Solvable potentials from below for a quartic-plus-sextic potential in four dimensions

(a) A particle in four dimensions has H = −∇² + V with V = 9r⁶ + r⁴/4 (ħ²/2m = 1). E₀ < E₁ < … are its levels among radial states. Bound the first levels from below, each by its own solvable potential, and enclose the spacing E₁ − E₀.
(b) E₀ < E₁ < … are its levels with angular momentum ℓ = 3. The rest is as in (a).

Bounds are rounded outwards (lower ones down, upper ones up). Percentages and bounds on E₁ − E₀ come from the rounded numbers as printed.

(a) Here ∇²ψ = ψ″ + 3ψ′/r, with weight r³.

By the min–max principle, V ≥ V₀ + C everywhere puts each level at least C above the matching level of V₀. The best V₀ can differ for each n.

Level n = 0. The harmonic potential V₀ = 9r² has levels eₙ = 3(4n + 4). Since
  V − V₀ + 7/2 = 9r⁶ + r⁴/4 − 9r² + 7/2 = (r² − 2/3)²(9r² + 9/4) + 10(r² − 1/2)² ≥ 0
min–max gives E₀ ≥ 12 − 7/2 = 17/2.

Level n = 1. The harmonic potential V₀ = 25r² has levels eₙ = 5(4n + 4). Since
  V − V₀ + 16 = 9r⁶ + r⁴/4 − 25r² + 16 = 9r²(r² − 7/8)² + 16(r² − 1)² + 7r²/64 ≥ 0
min–max gives E₁ ≥ 40 − 16 = 24.

Level n = 2. The harmonic potential V₀ = 36r² has levels eₙ = 6(4n + 4). Since
  V − V₀ + 55/2 = 9r⁶ + r⁴/4 − 36r² + 55/2 = (r² − 7/6)²(9r² + 69/4) + 4(r² − 1)² + 1/48 ≥ 0
min–max gives E₂ ≥ 72 − 55/2 = 89/2.

Upper bounds. The eigenvalues of H on any two-dimensional subspace, its Ritz values, lie above E₀ and E₁ in turn. Take φ = √r·e^(−3r²) and the orthogonal χ = (r² − 5/12)φ. Matrix elements are taken as (g, Hh) = ∫(g′h′ + Vgh). Averaging over the normalized φ², ⟨rⁿ⁺²⟩/⟨rⁿ⟩ = (n + 5)/12, so ⟨1/r²⟩ = 4, ⟨r²⟩ = 5/12, ⟨r⁴⟩ = 35/144, ⟨r⁶⟩ = 35/192, ⟨r⁸⟩ = 385/2304 and ⟨r¹⁰⟩ = 5005/27648. Then
  (φ, Hφ) = ⟨9r⁶ + r⁴/4 + 36r² − 6 + 1/(4r²)⟩ = 105/64 + 35/576 + 15 − 6 + 1 = 1685/144
  (φ, Hχ) = ⟨9r⁸ − 7r⁶/2 + 1723r⁴/48 − 33r² + 15/4 − 5/(48r²)⟩ = 385/256 − 245/384 + 60305/6912 − 55/4 + 15/4 − 5/12 = −2855/3456
  (χ, Hχ) = ⟨9r¹⁰ − 29r⁸/4 + 1793r⁶/48 − 34535r⁴/576 + 55r²/2 − 25/12 + 25/(576r²)⟩ = 5005/3072 − 11165/9216 + 62755/9216 − 1208725/82944 + 275/24 − 25/12 + 25/144 = 2855/1296
  ‖χ‖² = ⟨r⁴ − 5r²/6 + 25/144⟩ = 35/144 − 25/72 + 25/144 = 5/72
The Ritz values solve (E − 1685/144)(E − 571/18) = 1630205/165888, so E₀ ≤ 6253/288 − √((961/96)² + 1630205/165888) < 11.3 and E₁ ≤ 6253/288 + √((961/96)² + 1630205/165888) < 32.3.

So 8.5 ≤ E₀ ≤ 11.3 and 24.0 ≤ E₁ ≤ 32.3, which gives 12.7 ≤ E₁ − E₀ ≤ 23.8. Numerically (not certified) the levels are 11.00, 31.43 and 57.81, so the lower bounds 8.5, 24.0 and 44.5 miss by 12%, 36% and 65% of the first spacing.

(b) Writing ψ = r³Yf(r), with Y a spherical harmonic, makes f a radial function in 10 dimensions, with ∇²f = f″ + 9f′/r and weight r⁹.

Level n = 0. The harmonic potential V₀ = 25r² has levels eₙ = 5(4n + 10). Since
  V − V₀ + 127/8 = 9r⁶ + r⁴/4 − 25r² + 127/8 = (r² − 1)²(9r² + 23/4) + (25/2)(r² − 9/10)² ≥ 0
min–max gives E₀ ≥ 50 − 127/8 = 273/8.

Level n = 1. The harmonic potential V₀ = 36r² has levels eₙ = 6(4n + 10). Since
  V − V₀ + 55/2 = 9r⁶ + r⁴/4 − 36r² + 55/2 = (r² − 7/6)²(9r² + 69/4) + 4(r² − 1)² + 1/48 ≥ 0
min–max gives E₁ ≥ 84 − 55/2 = 113/2.

Level n = 2. The harmonic potential V₀ = 49r² has levels eₙ = 7(4n + 10). Since
  V − V₀ + 131/3 = 9r⁶ + r⁴/4 − 49r² + 131/3 = (r² − 4/3)²(9r² + 24) + (1/4)(r² − 2)² ≥ 0
min–max gives E₂ ≥ 126 − 131/3 = 247/3.

Upper bounds. Take φ = r e^(−4r²) and the orthogonal χ = (r² − 3/4)φ. Averaging over the normalized φ², ⟨rⁿ⁺²⟩/⟨rⁿ⟩ = (n + 12)/16, so ⟨1/r²⟩ = 8/5, ⟨r²⟩ = 3/4, ⟨r⁴⟩ = 21/32, ⟨r⁶⟩ = 21/32, ⟨r⁸⟩ = 189/256 and ⟨r¹⁰⟩ = 945/1024. Then
  (φ, Hφ) = ⟨9r⁶ + r⁴/4 + 64r² − 16 + 1/r²⟩ = 189/32 + 21/128 + 48 − 16 + 8/5 = 25389/640
  (φ, Hχ) = ⟨9r⁸ − 13r⁶/2 + 1021r⁴/16 − 80r² + 15 − 3/(4r²)⟩ = 1701/256 − 273/64 + 21441/512 − 60 + 15 − 6/5 = −4977/2560
  (χ, Hχ) = ⟨9r¹⁰ − 53r⁸/4 + 1099r⁶/16 − 9207r⁴/64 + 93r² − 27/2 + 9/(16r²)⟩ = 8505/1024 − 10017/1024 + 23079/512 − 193347/2048 + 279/4 − 27/2 + 9/10 = 64941/10240
  ‖χ‖² = ⟨r⁴ − 3r²/2 + 9/16⟩ = 21/32 − 9/8 + 9/16 = 3/32
The Ritz values solve (E − 25389/640)(E − 21647/320) = 8256843/204800, so E₀ ≤ 68683/1280 − √((3581/256)² + 8256843/204800) < 38.3 and E₁ ≤ 68683/1280 + √((3581/256)² + 8256843/204800) < 69.1.

So 34.1 ≤ E₀ ≤ 38.3 and 56.5 ≤ E₁ ≤ 69.1, which gives 18.2 ≤ E₁ − E₀ ≤ 35.0. Numerically (not certified) the levels are 38.16, 68.11 and 102.10, so the lower bounds 34.1, 56.5 and 82.3 miss by 14%, 39% and 66% of the first spacing.